Free energy of the Ising ferromagnet on the simple cubic lattice

The infinite simple cubic lattice has a site at each integer (x,y,z). Bonds join sites that differ by (1,0,0), (0,1,0) or (0,0,1). Each site has a spin + or −, and δᵢⱼ is 1 for equal spins and 0 otherwise. The Boltzmann weight has a factor (5/4)^δᵢⱼ for each bond. Up to a shift of the energy's zero, that is H = −ΣJσᵢσⱼ with βJ = 0.112. Z sums these weights on a box of N sites with free boundaries. Bound p = lim (ln Z)/N, which is −βf per site.

Bounds are rounded outwards (lower ones down, upper ones up). Gaps and percentages come from the printed numbers.

The best product state found is uniform. By Gibbs–Bogoliubov, p is at least any state's entropy plus its mean log weight, here ln 2 + (3/2) ln(5/4), so p ≥ 1.0278.

Order the sites by z, then y, then x, and write the weight as a product of one factor W per site, which depends on that site and on a few earlier ones, its shield. Summing over the last site turns its W into a number R(shield), and so on backwards, so each site multiplies Z by between min R and max R. Moving a positive factor from some sites in one W to their translates in another leaves p unchanged, and can make R more even. Site 0 is the origin, and its shield is the first k of 1, 2, … = (−1,0,0), (0,−1,0), (0,0,−1), (1,−1,0), (0,1,−1), (1,0,−1), (1,1,−1), (2,−1,0), (0,2,−1), (−1,1,−1), (2,0,−1), (1,2,−1), (2,1,−1), (−2,0,0). Shield states are listed up to reversing all spins.

With nothing moved, only the sites that interact with site 0 matter.
W = (5/4)^(δ₀₁ + δ₀₂ + δ₀₃), so R(+++) = 125/64 + 1 = 189/64, R(++−) = R(+−+) = R(+−−) = 25/16 + 5/4 = 45/16.
Hence 45/16 ≤ e^p ≤ 189/64, and 1.034 ≤ p ≤ 1.083.

At k = 5, move factors from 1,2 to 0,4 and 2,3 to 0,5.
W = (5/4)^(δ₀₁ + δ₀₂ + δ₀₃) · (35/34)^(δ₀₄ + δ₀₅ − δ₁₂ − δ₂₃), so R(+++++) = 2.897, R(++++−) = R(+++−+) = 2.869, R(+++−−) = 2.843, R(++−++) = R(+−−−−) = 2.823, R(++−−−) = R(+−−++) = 1.518 + 1.287 = 2.805, R(+−+++) = 1.656 + 1.250 = 2.906, R(+−++−) = R(+−+−+) = 2.895, R(+−+−−) = 2.887, and otherwise R = 2.813.
Hence, rounding outwards, 2.804 ≤ e^p ≤ 2.906, and 1.031 ≤ p ≤ 1.067.

At k = 6, move factors from 1,2 to 0,4; 1,3 to 0,6; 2,3 to 0,5 and 3,5 to 2,0.
W = (5/4)^(δ₀₁ + δ₀₂ + δ₀₃) · (44/43)^(δ₀₄ − δ₁₂) · (41/40)^(δ₀₆ − δ₁₃) · (40/39)^(δ₀₅ − δ₂₃) · (127/126)^(δ₀₂ − δ₃₅). The 32 sums run from R(+++−+−) = 1.8622 + 0.9673 ≈ 2.830 to R(++−+++) = 1.6557 + 1.2216 ≈ 2.877.
Hence, rounding outwards, 2.829 ≤ e^p ≤ 2.878, and 1.039 ≤ p ≤ 1.058.

Next, arbitrary moved factors are optimized for each side separately, the lower one by a local search. The upper bound is then the Markov entropy decomposition, which replaces the entropy per site by that of a site given its shield. Gaps are relative to Δ = p − 1.0279, the gain over uniformly random states, which is 0.0194 at the midpoint of the best bounds.
k | shield states | p ≥ | p ≤ | gap/Δ | time
3 | 4 | 1.034 | 1.083 | 253% | 0.03 s
4 | 8 | 1.034 | 1.065 | 160% | 0.04 s
5 | 16 | 1.034 | 1.063 | 149% | 0.04 s
6 | 32 | 1.0431 | 1.0520 | 46% | 0.04 s
8 | 128 | 1.0431 | 1.0518 | 45% | 0.07 s
10 | 512 | 1.0450 | 1.0494 | 23% | 0.2 s
12 | 2,048 | 1.0461 | 1.0482 | 11% | 0.5 s
14 | 8,192 | 1.0463 | 1.0482 | 9.8% | 5 s

Adding (1,0,−1) at k = 6 divides the gap by 3.3, while adding (0,1,−1) at k = 5 removes 6.5% of it. The Bethe approximation, 1.0465, is not excluded by the bounds. At k = 10, the upper bound is 1.083 with nothing moved, no better with one-site factors and 1.0494 with pairs, as with all factors.

The local distribution that attains the k = 14 upper bound has, uncertified, ⟨δᵢⱼ⟩ = 0.566, against 0.500 in the product state. With the weight (5/4)^(δᵢⱼ) changed to w^(δᵢⱼ), w = 25/21 gives p ≤ 0.9667 and w = 21/16 gives p ≤ 1.1326. As p is convex in ln w, with slope 3⟨δᵢⱼ⟩, chords to p ≥ 1.0463 prove 0.543 ≤ ⟨δᵢⱼ⟩ ≤ 0.590, averaged over bonds. For the entropy s = p − 3⟨δᵢⱼ⟩ ln(5/4) that means 0.651 ≤ s ≤ 0.685, out of ln 2 = 0.693.